Casimir bounds for a Heisenberg magnet on a graph of five sites and five bonds

Site i has spin sᵢ and spin vector Sᵢ (ħ = 1). Enclose the lowest eigenvalue E₀ of
  (a) H = S₁·S₂ + S₂·S₃ + S₂·S₄ + S₃·S₄ + S₄·S₅, with all spins 1/2
  (b) H = S₁·S₂ + 5S₂·S₃ + 5S₂·S₄ + 3S₃·S₄ + 3S₄·S₅, with all spins 1/2
  (c) H = S₁·S₂ + 2S₂·S₃ + S₂·S₄ + 3S₃·S₄ + 3S₄·S₅, with all spins 1/2

Bounds are rounded outwards (lower ones down, upper ones up). Percentages come from the rounded numbers as printed.

(a) Giving each term its own lowest eigenvalue, E₀ ≥ −15/4. Larger blocks can do better, and the addition of angular momenta solves some of them.

If the spins of two groups of sites add up to p ≥ q, the scalar product of their spin vectors is at least −q(p + 1). Allowing stars (a site with some of its neighbours), write H as the sum of the left sides in
  S₂·(S₁ + S₃ + S₄) ≥ −(1/2)·(5/2) = −5/4
  S₄·(S₃ + S₅) ≥ −(1/2)·2 = −1
So E₀ ≥ −9/4 = −2.25. Allowing fully connected groups gains nothing.

For an upper bound, take −a + b − c, where a = (1,2)(3,4), b = (1,2)(4,5), c = (2,3)(4,5) are products of singlets (↑↓ − ↓↑)/√2, with the free spin up. Between two of them, Sᵢ·Sⱼ is −3/4 or 3/4 times the overlap if their bonds link i to j in an odd or even number of steps, and otherwise 0. So
  ⟨a|H|a⟩ = (3/4)(−1 − 1) = −3/2
  ⟨a|b⟩ = −1/2, ⟨a|H|b⟩ = (−3/8)(−1 − 1 − 1) = 9/8
  ⟨a|c⟩ = 1/4, ⟨a|H|c⟩ = (3/16)(−1 − 1 + 1 − 1 − 1) = −9/16
  ⟨b|H|b⟩ = (3/4)(−1 − 1) = −3/2
  ⟨b|c⟩ = −1/2, ⟨b|H|c⟩ = (−3/8)(−1 − 1 − 1) = 9/8
  ⟨c|H|c⟩ = (3/4)(−1 − 1) = −3/2
and ⟨H⟩ = [−3/2 − 2·(9/8) + 2·(−9/16) − 3/2 − 2·(9/8) − 3/2]/[1 − 2·(−1/2) + 2·(1/4) + 1 − 2·(−1/2) + 1] = −81/44 ≤ −1.8409.

Hence −2.25 ≤ E₀ ≤ −1.8409, a gap of 22% of the trial energy's depth below the spectrum's mean (at 0). Numerically (uncertified) E₀ ≈ −1.8680, so the lower bound has 93% of the slack.

(b) Term by term, E₀ ≥ −51/4.

Allowing stars, write H as the sum of the left sides in
  3S₂·S₃ ≥ −3·(1/2)·(3/2) = −9/4
  S₂·(S₃ + S₄) ≥ −1
  S₂·(S₁ + S₃ + S₄) ≥ −5/4
  3S₄·(S₂ + S₃ + S₅) ≥ −3·(1/2)·(5/2) = −15/4
The shared terms add up: 3 + 1 + 1 = 5 for S₂·S₃; 1 + 1 + 3 = 5 for S₂·S₄. So E₀ ≥ −33/4 = −8.25.

Over all pairs of a group with total spin S, Σ Sᵢ·Sⱼ = [S(S+1) − Σ sᵢ(sᵢ+1)]/2. Allowing fully connected groups, write H as the sum of the left sides in
  3S₄·S₅ ≥ −9/4
  S₂·(S₃ + S₄) ≥ −1
  S₂·(S₁ + S₃ + S₄) ≥ −5/4
  3[S₂·S₃ + S₂·S₄ + S₃·S₄] ≥ 3(3/4 − 3·(3/4))/2 = −9/4
Here 1 + 1 + 3 = 5 for S₂·S₃, S₂·S₄. So E₀ ≥ −27/4 = −6.75.

For an upper bound, take 4a + b, where a = (2,3)(4,5), b = (2,4)(3,5). So
  ⟨a|H|a⟩ = (3/4)(−5 − 3) = −6
  ⟨a|b⟩ = 1/2, ⟨a|H|b⟩ = (3/8)(−5 − 5 + 3 − 3) = −15/4
  ⟨b|H|b⟩ = (3/4)(−5) = −15/4
and ⟨H⟩ = [16·(−6) + 8·(−15/4) − 15/4]/[16 + 8·(1/2) + 1] = −173/28 ≤ −6.1785.

Hence −6.75 ≤ E₀ ≤ −6.1785, a gap of 9.2% of the trial energy's depth below the spectrum's mean (at 0). Numerically E₀ ≈ −6.2302, so the lower bound has 91% of the slack.

(c) Term by term, E₀ ≥ −15/2.

Allowing stars, write H as the sum of the left sides in
  S₂·S₃ ≥ −(1/2)·(3/2) = −3/4
  S₂·(S₁ + S₃ + S₄) ≥ −5/4
  3S₄·(S₃ + S₅) ≥ −3·(1/2)·2 = −3
Here 1 + 1 = 2 for S₂·S₃. So E₀ ≥ −5.

Allowing fully connected groups, write H as the sum of the left sides in
  S₄·S₅ ≥ −3/4
  S₂·(S₁ + S₃) ≥ −1
  2S₄·(S₃ + S₅) ≥ −2·(1/2)·2 = −2
  S₂·S₃ + S₂·S₄ + S₃·S₄ ≥ (3/4 − 3·(3/4))/2 = −3/4
Here 1 + 2 = 3 for S₄·S₅; 1 + 1 = 2 for S₂·S₃; 2 + 1 = 3 for S₃·S₄. So E₀ ≥ −9/2 = −4.5.

For an upper bound, take 2a + 4b − c, where a = (1,2)(3,4), b = (2,3)(4,5), c = (1,4)(3,5). So
  ⟨a|H|a⟩ = (3/4)(−1 − 3) = −3
  ⟨a|b⟩ = 1/4, ⟨a|H|b⟩ = (3/16)(−1 − 2 + 1 − 3 − 3) = −3/2
  ⟨a|c⟩ = 1/4, ⟨a|H|c⟩ = (3/16)(−1 − 2 + 1 − 3 + 3) = −3/8
  ⟨b|H|b⟩ = (3/4)(−2 − 3) = −15/4
  ⟨b|c⟩ = 1/4, ⟨b|H|c⟩ = (3/16)(1 − 2 − 1 + 3 − 3) = −3/8
  ⟨c|H|c⟩ = (3/4)(0) = 0
and ⟨H⟩ = [4·(−3) + 16·(−3/2) − 4·(−3/8) + 16·(−15/4) − 8·(−3/8)]/[4 + 16·(1/4) − 4·(1/4) + 16 − 8·(1/4) + 1] = −183/44 ≤ −4.1590.

Hence −4.5 ≤ E₀ ≤ −4.1590, a gap of 8.2% of the trial energy's depth below the spectrum's mean (at 0). Numerically E₀ ≈ −4.1726, so the lower bound has 96% of the slack.